N-representability conditions along a potential curve: starting from two C–C π bonds and one C–C σ bond of cis-hex-3-ene-1,5-diyne with its C4–C5 bond stretched to 1.65 Å

We compare three geometries.
A. cis-hex-3-ene-1,5-diyne (C₆H₄, SMILES C#C/C=C\C#C, with its heavy atoms numbered from the left), with its C4–C5 bond stretched from 1.41 to 1.65 Å. It lies in the xy plane. Bond lengths in Å: C5–C6 1.20.
B. cis-hex-3-ene-1,5-diyne, with its C4–C5 bond stretched from 1.41 to 2.40 Å. It lies in the xy plane. Bond lengths in Å: C5–C6 1.20.
C. cis-hex-3-ene-1,5-diyne, with its C4–C5 bond stretched from 1.41 to 3.55 Å. It lies in the xy plane. Bond lengths in Å: C5–C6 1.20.

We keep 6 electrons in 6 localized RHF/6-31G orbitals, and freeze the other 34. Filled in the mean field: 1 = σ(C4–C5), 2 = π(C5–C6), 3 = πz(C5–C6). Empty: 4 = σ*(C4–C5), 5 = π*(C5–C6), 6 = πz*(C5–C6).

H = Σ h_pq E_pq + ½ Σ (pq|rs)(E_pq E_rs − δ_qr E_ps), where E_pq = a_p†a_q + b_p†b_q, and a and b annihilate up and down electrons. Our bounds are for this finite model, defined by these rounded integrals, with h_pq = h_qp, (pq|rs) = (qp|rs) = (rs|pq) and all others zero. Repulsion integrals under 3 were replaced by their mean field. All energies are in millihartree. H leaves out the nuclear repulsion and the frozen electrons' energy, which change with the geometry, so only the gaps can be compared between geometries. Each integral is given at A/B/C.
h11 = −2752/−2237/−2046, h22 = −2427/−2334/−2268, h33 = −2423/−2334/−2268, h44 = −1952/−1729/−1321, h55 = −2145/−2053/−1996, h66 = −2135/−2053/−1996, h14 = 332/423/490, h25 = −216/−172/−156, h36 = −212/−172/−156, h45 = −6/−2/−1
(11|11) = 643/498/451, (11|22) = 359/326/320, (11|33) = 360/326/320, (11|44) = 618/468/344, (11|55) = 393/358/360, (11|66) = 392/358/360, (22|22) = 476/474/472, (22|33) = 435/436/434, (22|44) = 349/278/203, (22|55) = 487/483/481, (22|66) = 448/448/446, (33|33) = 471/474/472, (33|44) = 350/278/203, (33|55) = 448/448/446, (33|66) = 481/483/481, (44|44) = 647/539/487, (44|55) = 383/304/222, (44|66) = 382/304/222, (55|55) = 521/516/516, (55|66) = 477/475/475, (66|66) = 515/516/516
(12|12) = 20/19/22, (13|13) = 21/19/22, (14|14) = 159/152/141, (15|15) = 30/32/39, (16|16) = 30/32/39, (23|23) = 19/19/19, (24|24) = 14/10/6, (25|25) = 141/141/139, (26|26) = 14/14/14, (34|34) = 13/10/6, (35|35) = 14/14/14, (36|36) = 138/140/139, (45|45) = 24/18/12, (46|46) = 24/18/12, (56|56) = 20/20/20
(11|14) = −20/−56/−96, (11|25) = 119/102/102, (11|36) = 118/102/102, (22|14) = −86/−98/−104, (22|25) = 0/−3/−8, (22|36) = 0/−3/−6, (33|14) = −85/−98/−104, (33|25) = 0/−3/−6, (33|36) = 0/−4/−8, (44|14) = 15/43/83, (44|25) = 115/81/49, (44|36) = 113/81/49, (55|14) = −100/−115/−124, (55|25) = 6/6/11, (55|36) = 4/5/9, (66|14) = −98/−115/−124, (66|25) = 4/5/9, (66|36) = 5/6/11
(12|15) = 23/24/28, (12|24) = −15/−13/−11, (12|45) = −20/−17/−15, (13|16) = 23/24/28, (13|34) = −15/−13/−11, (13|46) = −20/−17/−15, (14|25) = −40/−44/−45, (14|36) = −40/−44/−45, (15|24) = −18/−16/−13, (15|45) = −26/−23/−21, (16|34) = −18/−16/−13, (16|46) = −26/−23/−21, (23|56) = 18/18/18, (24|45) = 17/12/7, (25|36) = 112/112/111, (26|35) = 14/14/14, (34|46) = 17/12/7

We want one set of conditions that bounds the energy E of the lowest singlet well at all three geometries. Which are needed where? The variational 2-RDM (two-electron reduced density matrix) lower bound, or bootstrap, is a semidefinite program. Its unknowns are the one- and two-body moments (expectation values), and it minimizes ⟨H⟩ under conditions that the true state meets. The moments that it finds, the minimizer, need not be those of any state. They can be taken real, and averaged over spin rotations and the changes of orbitals' signs that leave H unchanged. We start with the sum rules ⟨N⟩ = 6, ⟨E_pq N⟩ = 6⟨E_pq⟩ and ⟨S²⟩ = 0, and with ⟨O†O⟩ ≥ 0 for every O that removes two electrons (the P condition), adds two (Q) or moves one (G). At each step we try further conditions, going on to larger ones, up to a limit, if none gains much. We shortlist them by their results, and from that list keep the cheapest that lowers the largest gap at least two thirds as much as the best.

For orbital 1, say, α1 = a1†a1, β1 = b1†b1, α1′ = 1 − α1, n1 = E11, m1 = 2 − n1, S1 is its spin, and z1, s1 and d1 project on zero, single and double occupation. Numbers are computed in floating point unless they are called proved. Proved bounds are rounded outwards. Unproved energies and gains can be off by 1 in their last digit, as we round them so that they add up. Working uses the printed numbers, an expectation value given without working uses the unrounded moments, and a 0 may be a small number rounded.

The upper bounds come from trial states. Their main configurations are given as the number of electrons in each orbital, with their weights rounded down.
At A, the lowest singlet eigenvector is at −9210.606, with 222000 92.6%, 211011 2.1%, 202020 1.7%, 220002 1.6%, 022200 0.94%, 112110 0.23%.
At B, the lowest singlet eigenvector is at −8241.710, with 222000 87.7%, 022200 4.0%, 211011 2.0%, 202020 1.7%, 220002 1.7%, 121101 0.69%.
At C, the lowest singlet eigenvector is at −7727.649, with 222000 79.2%, 022200 7.3%, 122100 4.4%, 211011 1.8%, 202020 1.5%, 220002 1.5%.

Step 1. P, Q and G leave gaps of 7.015, 10.213 and 12.974.

We look at A. We show a few of the moments, rounded, in units of 10⁻⁴. We mostly pick ones that differ a lot from the trial state's, or that a test below depends on.
moment | meaning | trial state | minimizer
z1 | σ(C4–C5) empty | 105 | 146
m1m2 | holes in σ(C4–C5) times holes in π(C5–C6) | 42 | 152
m1m3 | holes in σ(C4–C5) times holes in πz(C5–C6) | 41 | 157
m1n6 | holes in σ(C4–C5) times electrons in πz*(C5–C6) | 50 | 157
S1·S2 | spin correlation of σ(C4–C5) and π(C5–C6) | −18 | −13
E41² | a pair from σ(C4–C5) to σ*(C4–C5) | −1994 | −2241
E52E63 | electrons from π(C5–C6) to π*(C5–C6) and from πz(C5–C6) to πz*(C5–C6) | −2796 | −3149
Against the trial state, the minimizer changes the terms of H that move no electrons by +9.66. Among the others, it saves most on moving two electrons from π(C5–C6) and πz(C5–C6) to π*(C5–C6) and πz*(C5–C6) (−7.69), then a pair from σ(C4–C5) to σ*(C4–C5) (−3.92).
With K = n4 + n5 + n6 electrons excited, ⟨K(K − 1)⟩/⟨K⟩ would be 1 for double excitations alone. It is 1.13 in the trial state and 1.40 in the minimizer, whose excitations come in larger bunches.

To find the numbered tests, we scan thousands of simple inequalities at the minimizer, and pick a few that it breaks, favouring short ones with a large estimated gain. For contrast, we sometimes add one that it meets.

(1) The spin of σ(C4–C5) can't pair fully with π(C5–C6) and πz(C5–C6) at once. They have spin j ≤ 1, and its product with a spin ½ is at least −(j + 1)/2. So S1·(S2 + S3) ≥ −s1.
⟨s1 + S1·S2 + S1·S3⟩ = 5 + (−13) + (−12) = −20, which is impossible. The trial state gives 13.

We look at B.
moment | meaning | trial state | minimizer
z1 | σ(C4–C5) empty | 446 | 551
m1m2 | holes in σ(C4–C5) times holes in π(C5–C6) | 155 | 430
m1m3 | holes in σ(C4–C5) times holes in πz(C5–C6) | 154 | 418
E13E64 | electrons from πz(C5–C6) to σ(C4–C5) and from σ*(C4–C5) to πz*(C5–C6) | 668 | 845
E52E63 | electrons from π(C5–C6) to π*(C5–C6) and from πz(C5–C6) to πz*(C5–C6) | −2772 | −3248
Against the trial state, the minimizer changes the terms of H that move no electrons by +14.56. Among the others, it saves most on moving two electrons from π(C5–C6) and πz(C5–C6) to π*(C5–C6) and πz*(C5–C6) (−10.02), then a pair from σ(C4–C5) to σ*(C4–C5) (−4.23), then a pair from π(C5–C6) to π*(C5–C6) (−3.43).
⟨K(K − 1)⟩/⟨K⟩ is 1.59, against 1.18 in the trial state.

(2) Let T = S1 + S2 + S3, the spin of σ(C4–C5), π(C5–C6) and πz(C5–C6), and X = s2 − s1 − s3. If just 2 is singly occupied, X = 1 and a spin is left over, so T² ≥ ¾. Otherwise X ≤ 0. So T² ≥ ¾X.
⟨T² − ¾X⟩ = ⟨(3/2) s1 + (3/2) s3 + 2 S1·S2 + 2 S1·S3 + 2 S2·S3⟩ = (3/2)(79) + (3/2)(343) + 2(−39) + 2(−38) + 2(−146) = 187, so it holds. The trial state gives 347.

Erdahl's T2 condition is ⟨O†O + OO†⟩ ≥ 0 for any sum O of products of a creator followed by two annihilators. The three-body terms cancel.
(3) This tests the amplitude for moving two electrons from π(C5–C6) and σ*(C4–C5) to σ(C4–C5) and π*(C5–C6) with the T2 operators u = b1†a1a4, v = b2†a1a5 and w = b3†a1a6, writing (u,v) for ⟨u†v + vu†⟩.
(u,u) = ⟨α1β1′α4 + α1′β1α4′⟩ = ⟨α1′ − α1′β1′ − α1′α4 + β1′α4⟩ = 590 − 551 − 582 + 556 = 13
(v,v) = ⟨α1β2′α5 + α1′β2α5′⟩ = ⟨α1′ − α1′β2′ − α1′α5 + β2′α5⟩ = 590 − 121 − 98 + 289 = 660
(w,w) = ⟨α1β3′α6 + α1′β3α6′⟩ = ⟨α1′ − α1′β3′ − α1′α6 + β3′α6⟩ = 590 − 117 − 96 + 285 = 662
(u,v) = ⟨−a5†b1†b2a4⟩ = −214
(u,w) = ⟨−a6†b1†b3a4⟩ = −214
(v,w) = ⟨−a6†b2†b3a5⟩ = 124
For O = 4u + v + w, (O,O) = 16(13) + 660 + 662 + 8(−214) + 8(−214) + 2(124) = −1646, which is impossible. The trial state gives 184.

We look at C.
moment | meaning | trial state | minimizer
m1 | holes in σ(C4–C5) | 2357 | 2446
m1n4 | holes in σ(C4–C5) times electrons in σ*(C4–C5) | 3946 | 4323
m2n4 | holes in π(C5–C6) times electrons in σ*(C4–C5) | 306 | 692
m3n4 | holes in πz(C5–C6) times electrons in σ*(C4–C5) | 306 | 692
E52E63 | electrons from π(C5–C6) to π*(C5–C6) and from πz(C5–C6) to πz*(C5–C6) | −2706 | −3253
Against the trial state, the minimizer changes the terms of H that move no electrons by +17.84. Among the others, it saves most on moving two electrons from π(C5–C6) and πz(C5–C6) to π*(C5–C6) and πz*(C5–C6) (−11.56), then an electron from σ(C4–C5) to σ*(C4–C5) (−5.01), then a pair from π(C5–C6) to π*(C5–C6) (−4.54).
⟨K(K − 1)⟩/⟨K⟩ is 1.51, against 1.10 in the trial state.

(4) X = n4 − m1, the electrons in σ(C4–C5) and σ*(C4–C5) less 2, takes integer values, so X² ≥ X.
⟨X⟩ = ⟨n4 − m1⟩ = 2587 − 2446 = 141
⟨X²⟩ = ⟨m1 + n4 + 2 z1 + 2 d4 − 2 m1n4⟩ = 2446 + 2587 + 2(940) + 2(913) − 2(4323) = 93
⟨½X(X − 1)⟩ = ½(93) − ½(141) = −24, which is impossible. The trial state gives 26.2.

(5) X = α4 + β4 − β1′ takes integer values, so X(X − 1) ≥ 0.
⟨½X(X − 1)⟩ = ⟨β1′ − β1′α4 − β1′β4 + α4β4⟩ = 1223 − 947 − 1214 + 913 = −25, which is impossible. The trial state gives 8.9.

T2′ extends T2 by letting each of its two squares add its own single annihilators, on any of the same orbitals, to O. Braces limit O to some orbitals. Three sets in braces give the orbitals for each of O's three factors. Doublet or quartet limits O to that spin. We can ask that a few orbitals have a positive reduced density matrix, with only the electron numbers and spins that the other orbitals can complete. Its higher moments are new unknowns, shared with any other condition on those orbitals.
A condition's cost is its number of Lagrange multipliers: one for an equation or inequality, and r(r + 1)/2 for each spin block with r rows, which makes 2034 for P, Q and G. Its gain is the rise in the bound when we add it and solve again.
To search for good orbitals for a type of condition, we estimate the gains of many choices at one geometry, solve with up to three of the most promising, and list the best at that geometry. Other candidates may just take the orbitals of a numbered test. In all we solve with 21 conditions, and list 11.
condition | cost | gain at A | gain at B | gain at C | largest gap
(3) with any coefficients | 6 | 1.982 | 2.922 | 2.044 | 10.930
density matrix of {1,4} | 15 | 0.038 | 0.360 | 0.626 | 12.348
(4) for every choice of orbitals | 15 | 0.000 | 0.022 | 0.070 | 12.904
(2) for every choice of orbitals | 60 | 0.000 | 0.000 | 0.000 | 12.974
quartet T2 on {1,2}†{1,4,5}{2,4,5} | 78 | 0.954 | 0.891 | 0.757 | 12.217
density matrix of {1,2,3} | 105 | 0.116 | 0.000 | 0.000 | 12.974
T2′ on {3,6}†{1,4}{1,4} | 139 | 1.003 | 1.559 | 1.725 | 11.249
quartet T2 on {1,2,4,5} | 300 | 1.525 | 1.766 | 2.289 | 10.685
T2′ on {2,5}†{1,4}{2,5} | 336 | 0.279 | 0.965 | 1.436 | 11.538
T2 on {1,3,6}†{1,4}{1,4,6} | 345 | 1.634 | 1.996 | 2.170 | 10.804
T2 on {1,2,4} | 423 | 0.144 | 0.205 | 0.187 | 12.787
We keep (3) with any coefficients, and the gaps become 5.033, 7.291 and 10.930.

Step 2. The largest gap is at C.
moment | meaning | trial state | minimizer
m1m2 | holes in σ(C4–C5) times holes in π(C5–C6) | 306 | 751
m1m3 | holes in σ(C4–C5) times holes in πz(C5–C6) | 306 | 752
m3n6 | holes in πz(C5–C6) times electrons in πz*(C5–C6) | 1190 | 1473
n4n6 | electrons in σ*(C4–C5) times electrons in πz*(C5–C6) | 306 | 655
E52E63 | electrons from π(C5–C6) to π*(C5–C6) and from πz(C5–C6) to πz*(C5–C6) | −2706 | −3090
⟨K(K − 1)⟩/⟨K⟩ is 1.46, against 1.10 in the trial state.

(6) This tests the amplitude for moving two electrons from π(C5–C6) and π*(C5–C6) to πz(C5–C6) and πz*(C5–C6) with the T2 operators u = b4†a3a6, v = b4†a2a5 and w = b1†a3a6.
(u,u) = ⟨α3β4′α6 + α3′β4α6′⟩ = ⟨α6 + α3′β4 − α3′α6 − β4α6⟩ = 449 + 171 − 414 − 210 = −4, which is already impossible
(v,v) = ⟨α2β4′α5 + α2′β4α5′⟩ = ⟨α5 + α2′β4 − α2′α5 − β4α5⟩ = 449 + 171 − 414 − 210 = −4, which is already impossible
(w,w) = ⟨β1′α3α6 + β1α3′α6′⟩ = ⟨α3′ − β1′α3′ + β1′α6 − α3′α6⟩ = 480 − 243 + 203 − 414 = 26
(u,v) = ⟨a3†a6†a5a2⟩ = −26
(u,w) = ⟨b4†b1α3′ − b4†b1α6⟩ = 54 − 80 = −26
(v,w) = 0
For O = 5u + 4v + 2w, (O,O) = 25(−4) + 16(−4) + 4(26) + 40(−26) + 20(−26) + 16(0) = −1620, which is impossible. The trial state gives 387. Mixing in 1620/2007 ≈ 81% of the trial state would repair it, so alone it can close at most that much of the gap.

(7) X = α3′ + β3′ − α6 takes integer values, so X(X − 1) ≥ 0.
⟨½X(X − 1)⟩ = ⟨α6 + α3′β3′ − α3′α6 − β3′α6⟩ = 449 + 257 − 414 − 322 = −30, which is impossible. The trial state gives 10.8.

T1 is like T2, but for products of three annihilators.
We solve with 21 conditions, and list 9.
condition | cost | gain at A | gain at B | gain at C | largest gap
(6) alone | 1 | 0.000 | 0.060 | 0.375 | 10.555
(6) with any coefficients | 6 | 0.000 | 0.064 | 0.407 | 10.523
density matrix of {3,6} | 15 | 0.009 | 0.049 | 0.069 | 10.861
T2′ on {1,2} | 81 | 0.000 | 0.000 | 0.000 | 10.930
T2′ on {2,5}†{1,4}{1,4} | 139 | 0.379 | 0.450 | 0.651 | 10.279
T1 on {1,3,4,6} | 220 | 0.935 | 1.279 | 2.387 | 8.543
T2′ on {1,3,6}†{4}{1,4,6} | 297 | 0.223 | 0.444 | 0.671 | 10.259
T2 on {2,5,6} | 423 | 0.026 | 0.176 | 0.304 | 10.626
quartet T2 on {1,3,4,5,6}†{1,4,6}{3,4,6} | 465 | 0.380 | 0.361 | 0.746 | 10.184
We keep T1 on {1,3,4,6}, and the gaps become 4.098, 6.012 and 8.543.

Step 3. The largest gap is at C.
moment | meaning | trial state | minimizer
d5 | π*(C5–C6) doubly occupied | 217 | 317
m2n4 | holes in π(C5–C6) times electrons in σ*(C4–C5) | 306 | 713
S1·S5 | spin correlation of σ(C4–C5) and π*(C5–C6) | −3 | 72
E12E54 | electrons from π(C5–C6) to σ(C4–C5) and from σ*(C4–C5) to π*(C5–C6) | 955 | 1164
E52E63 | electrons from π(C5–C6) to π*(C5–C6) and from πz(C5–C6) to πz*(C5–C6) | −2706 | −3016
⟨K(K − 1)⟩/⟨K⟩ is 1.28, against 1.10 in the trial state.

(8) This tests the amplitude for moving two electrons from π(C5–C6) and σ*(C4–C5) to σ(C4–C5) and π*(C5–C6) with the T2 operators u = b5†a2a5, v = b4†a1a5 and w = b4†a4a5.
(u,u) = ⟨α2α5β5′ + α2′α5′β5⟩ = ⟨α5 − α2′α5 + α2′β5 − α5β5⟩ = 441 − 412 + 315 − 317 = 27
(v,v) = ⟨α1β4′α5 + α1′β4α5′⟩ = ⟨α5 + α1′β4 − α1′α5 − β4α5⟩ = 441 + 918 − 156 − 208 = 995
(w,w) = ⟨α4β4′α5 + α4′β4α5′⟩ = ⟨β4 − α4β4 + α4α5 − β4α5⟩ = 1265 − 851 + 132 − 208 = 338
(u,v) = ⟨−a1†b5†b4a2⟩ = −294
(u,w) = ⟨−a4†b5†b4a2⟩ = −119
(v,w) = ⟨−a4†a1β4 + a4†a1α5⟩ = −(−494) + 45 = 539
For O = 5u + 2v − w, (O,O) = 25(27) + 4(995) + 338 + 20(−294) − 10(−119) − 4(539) = −1853, which is impossible. The trial state gives 980. So alone it can close at most 1853/2833 ≈ 65% of the gap.

We solve with 20 conditions, and list 10.
condition | cost | gain at A | gain at B | gain at C | largest gap
(8) alone | 1 | 0.000 | 0.028 | 0.404 | 8.139
(8) with any coefficients | 6 | 0.000 | 0.054 | 0.417 | 8.126
T1 on {1,4,5} | 37 | 0.135 | 0.176 | 0.240 | 8.303
T2 on {1,4,5}†{5}{1,2} | 99 | 0.000 | 0.088 | 0.434 | 8.109
T1 on {1,4}{1,2,5}{2,4,5} | 181 | 0.653 | 1.260 | 3.203 | 5.340
quartet T2 on {1,2,4,5} | 300 | 0.263 | 0.438 | 1.615 | 6.928
T2′ on {2,5}†{1,4}{2,5} | 336 | 0.158 | 0.712 | 2.198 | 6.345
T2′ on {2,4,5}†{5}{1,2,4} | 396 | 0.000 | 0.117 | 0.530 | 8.013
T1 on {1,2,4,5,6} | 875 | 0.927 | 1.619 | 3.755 | 4.788
T2 on {1,2,5}†{1,2,4}{1,4,5} | 1074 | 0.529 | 1.144 | 2.995 | 5.548
We keep T1 on {1,4}{1,2,5}{2,4,5}, and the gaps become 3.445, 4.752 and 5.340.

Step 4. The largest gap is at C.
moment | meaning | trial state | minimizer
n5 | electrons in π*(C5–C6) | 787 | 881
m2n5 | holes in π(C5–C6) times electrons in π*(C5–C6) | 1190 | 1327
S1·S6 | spin correlation of σ(C4–C5) and πz*(C5–C6) | −3 | 20
E32E65 | electrons from π(C5–C6) to πz(C5–C6) and from π*(C5–C6) to πz*(C5–C6) | −84 | −254
E52E63 | electrons from π(C5–C6) to π*(C5–C6) and from πz(C5–C6) to πz*(C5–C6) | −2706 | −3004

(9) This tests the amplitude for moving two electrons from π(C5–C6) and π*(C5–C6) to πz(C5–C6) and πz*(C5–C6) with the T2 operators u = b4†a2a5, v = b4†a3a6 and w = b4†a1a4.
(u,u) = ⟨α2β4′α5 + α2′β4α5′⟩ = ⟨α5 + α2′β4 − α2′α5 − β4α5⟩ = 441 + 75 − 381 − 108 = 27
(v,v) = ⟨α3β4′α6 + α3′β4α6′⟩ = ⟨α6 + α3′β4 − α3′α6 − β4α6⟩ = 439 + 68 − 378 − 98 = 31
(w,w) = ⟨α1α4β4′ + α1′α4′β4⟩ = ⟨α4 − α1′α4 + α1′β4 − α4β4⟩ = 1171 − 1108 + 870 − 806 = 127
(u,v) = ⟨a3†a6†a5a2⟩ = −39
(u,w) = ⟨a2†a5†a4a1⟩ = 24
(v,w) = ⟨a3†a6†a4a1⟩ = 23
For O = 2u + 2v − w, (O,O) = 4(27) + 4(31) + 127 + 8(−39) − 4(24) − 4(23) = −141, which is impossible. The trial state gives 79.

We solve with 20 conditions, and list 10.
condition | cost | gain at A | gain at B | gain at C | largest gap
(9) with any coefficients | 6 | 0.057 | 0.386 | 0.289 | 5.051
T2 on {4}†{1,2,3}{4,5,6} | 216 | 0.058 | 0.386 | 0.289 | 5.051
T2′ on {3,5,6}†{6}{2,5,6} | 297 | 0.032 | 0.124 | 0.154 | 5.186
T2 on {2,3,6} | 423 | 0.030 | 0.003 | 0.000 | 5.340
T2′ on {1,4,5} | 606 | 0.000 | 0.021 | 0.041 | 5.299
quartet T2 on {1,4,5,6}†{2,3,5,6}{3,4,5,6} | 820 | 0.522 | 0.587 | 0.516 | 4.824
T2 on {1,5,6}†{2,3}{1,5,6} | 837 | 0.144 | 0.314 | 0.323 | 5.017
T1 on {1,2,4,5,6} | 875 | 0.274 | 0.359 | 0.552 | 4.788
T2′ on {2,3,5,6}†{2,5,6}{2,3,5,6} | 2646 | 0.304 | 0.463 | 0.524 | 4.816
all of T1 | 2695 | 1.150 | 1.579 | 1.903 | 3.437
We keep all of T1, and the gaps become 2.295, 3.173 and 3.437.

In one more step we find no promising test that differs much from the earlier ones. We solve with 14 conditions, but the one that we would keep lowers the largest gap by only 12%. We stop without it.

The non-parallelity error, the largest gap less the smallest, has gone from 5.959 to 1.142. For comparison, P, Q and G would leave 2.295, 3.179 and 3.437 with all of T1 at a cost of 2695, or 0.694, 0.897 and 0.985 with all of T2′ at a cost of 30201.

For the conditions that we kept, the Lagrange multipliers write H as a constant plus terms with nonnegative expectation values (a sum-of-squares certificate, too long to print). Rounding them and the trial states, checking in exact arithmetic and rounding the result outwards proves −9212.901 ≤ E(A) ≤ −9210.605, −8244.884 ≤ E(B) ≤ −8241.710 and −7731.087 ≤ E(C) ≤ −7727.649.
Evaluating the certificate in the trial state shows where the remaining gap at C is, rounded so as to add up: 0.278 in P, 0.191 in Q, 2.519 in G and 0.449 in all of T1. The other conditions have under 0.001 each.